Moment bounds for two spin-1 ions joined by a ligand at 135°

The cluster has six orbitals and eight electrons, with model parameters in eV:
- ions A and B: orbitals d₁ and d₂ at ε = −4.4; U = 5, J = 0.8
- ligand L: orbitals x and y at ε = −6; U = 3, J = 0.6
Each atom has Σ εᵢnᵢ + U Σ nᵢ↑nᵢ↓, plus Kanamori's (U − 5J/2)nᵢnⱼ − 2J Sᵢ·Sⱼ + J(c†ᵢ↑c†ᵢ↓cⱼ↓cⱼ↑ + h.c.) for each pair of its orbitals. The hopping −t Σσ (c†ᵢσ cⱼσ + h.c.) has t = 0.92 for A(d₁)–L(x); t = −0.92 for B(d₁)–L(x); t = 0.38 for A(d₁)–L(y) and B(d₁)–L(y).

E(S) is this finite model's lowest energy with total spin S, measured from −24.4 eV, the rounded minimum without hopping. Do high-degree operators on single atoms or bilinears between atoms give the better lower bound?

Bounds are rounded outwards (lower ones down, upper ones up). Gaps and percentages come from the printed numbers, and those marked ≤ are rounded up.

Writing n(s) for n electrons with spin s, the interacting atoms have these lowest energies at and near their fillings:
- A and B: 1(1/2) at −4.4; 2(0) at −4.6; 2(1) at −6.2; 3(1/2) at −2.2
- L: 2(0) at −9.6; 2(1) at −10.8; 3(1/2) at −12; 4(0) at −12

Without hopping, a lowest state has 2(1) on A, 4(0) on L and 2(1) on B, at −6.2 − 12 − 6.2. With it, numerical eigenvectors give E(0) ≤ −0.48043, E(1) ≤ −0.47230 and E(2) ≤ −0.45545. For certified lower bounds we minimize ⟨H⟩ over symmetric moments that make ⟨X†Y⟩ positive semidefinite for X and Y in one list for the whole cluster, in a state annihilated by Σnᵢ − 8, by the total Sᶻ − S and S⁺, and by operators that lead to an impossible sector. The list always has 1, c, c† and the bilinears within each atom.

One route adds the bilinears between atoms, which gives the D, Q and G conditions. The other makes each interacting atom's density matrix positive, and adds the spin-½ parts of its cubic operators c†cc and quintic ones c†c†ccc, with adjoints, in which just one orbital, a hopping one, appears an odd number of times. For example, with A's orbitals numbered in order, the commutator of c₁↑ with that atom's energy is −4.4c₁↑ + 5n₁↓c₁↑ + 2.6n₂↑c₁↑ + 3.4n₂↓c₁↑ − 0.8S⁻₂c₁↓ + 0.8c†₁↓c₂↓c₂↑. Spin dressing adds Sᶻc↑ + S⁻c↓, with an ion's spin and another atom's hopping electron.

constraints | moments for each S | seconds | E(0) ≥ | E(1) ≥ | E(2) ≥ | gap/|E(0)|
atomic density matrices | 87, 173, 173 | 0.3 | −0.784 | −0.671 | −0.4570 | 63%
those + cubic | 207, 413, 413 | 1.4 | −0.4980 | −0.4919 | −0.45546 | 3.7%
those + cubic + quintic | 487, 973, 973 | 6.1 | −0.4945 | −0.4883 | −0.45546 | 2.9%
DQG | 153, 354, 354 | 0.7 | −0.4835 | −0.47234 | −0.45546 | 0.64%
DQG + atomic density matrices | 163, 371, 371 | 1.8 | −0.4835 | −0.47234 | −0.45546 | 0.64%
both routes | 523, 1091, 1091 | 10 | −0.4815 | −0.47233 | −0.45546 | 0.22%
both + spin dressing | 636, 1343, 1343 | 19 | −0.48066 | −0.47233 | −0.45546 | 0.048%

For the singlet, which hopping takes down to −0.480 eV, the atomic route leaves 4.6 times the gap that DQG does. The trial states put the triplet 8.13 meV above the singlet, and the table proves at least 8.1 meV. These are some uncertified optimal moments for S = 0, each rounded on its own, where a hop is Σσ (c†c + h.c.).

mean of | first row | with cubic | DQG | last row | trial state, symmetrized
electrons in A(d₁) | 1.000 | 1.020 | 1.055 | 1.054 | 1.054
electrons in A(d₂) | 1.085 | 1.040 | 1.000 | 1.000 | 1.000
electrons in L(x) | 1.834 | 1.896 | 1.903 | 1.904 | 1.904
electrons in L(y) | 1.997 | 1.984 | 1.988 | 1.987 | 1.987
electrons in B(d₁) | 1.000 | 1.020 | 1.055 | 1.054 | 1.054
electrons in B(d₂) | 1.085 | 1.040 | 1.000 | 1.000 | 1.000
spin squared on A | 1.894 | 1.916 | 1.926 | 1.929 | 1.929
spin squared on B | 1.894 | 1.916 | 1.926 | 1.929 | 1.929
hop A(d₁)–L(x) | 0.781 | 0.471 | 0.454 | 0.447 | 0.446
hop A(d₁)–L(y) | 0.032 | 0.170 | 0.144 | 0.148 | 0.148
hop L(x)–B(d₁) | −0.781 | −0.471 | −0.454 | −0.447 | −0.446
hop L(y)–B(d₁) | 0.032 | 0.170 | 0.144 | 0.148 | 0.148
spin product of A and B | −1.831 | −1.871 | −1.887 | −1.890 | −1.890

Scaling every hopping changes the comparison as follows, leaving out S = 2 (within 1 meV throughout).

S | factor | E(S) ≤ | with cubic | gap | DQG | gap
0 | 0.25 | −0.030898 | −0.030983 | 0.28% | −0.030914 | ≤0.06%
0 | 0.5 | −0.12284 | −0.1242 | 1.1% | −0.12308 | 0.20%
0 | 2 | −1.7849 | −1.929 | 8.1% | −1.8090 | 1.4%
0 | 4 | −5.8300 | −6.497 | 11% | −5.8951 | 1.1%
1 | 0.25 | −0.030858 | −0.030959 | 0.33% | −0.030859 | ≤0.01%
1 | 0.5 | −0.12223 | −0.1238 | 1.3% | −0.12224 | ≤0.01%
1 | 2 | −1.72186 | −1.870 | 8.6% | −1.72216 | 0.017%
1 | 4 | −5.7863 | −6.290 | 8.7% | −5.8102 | 0.41%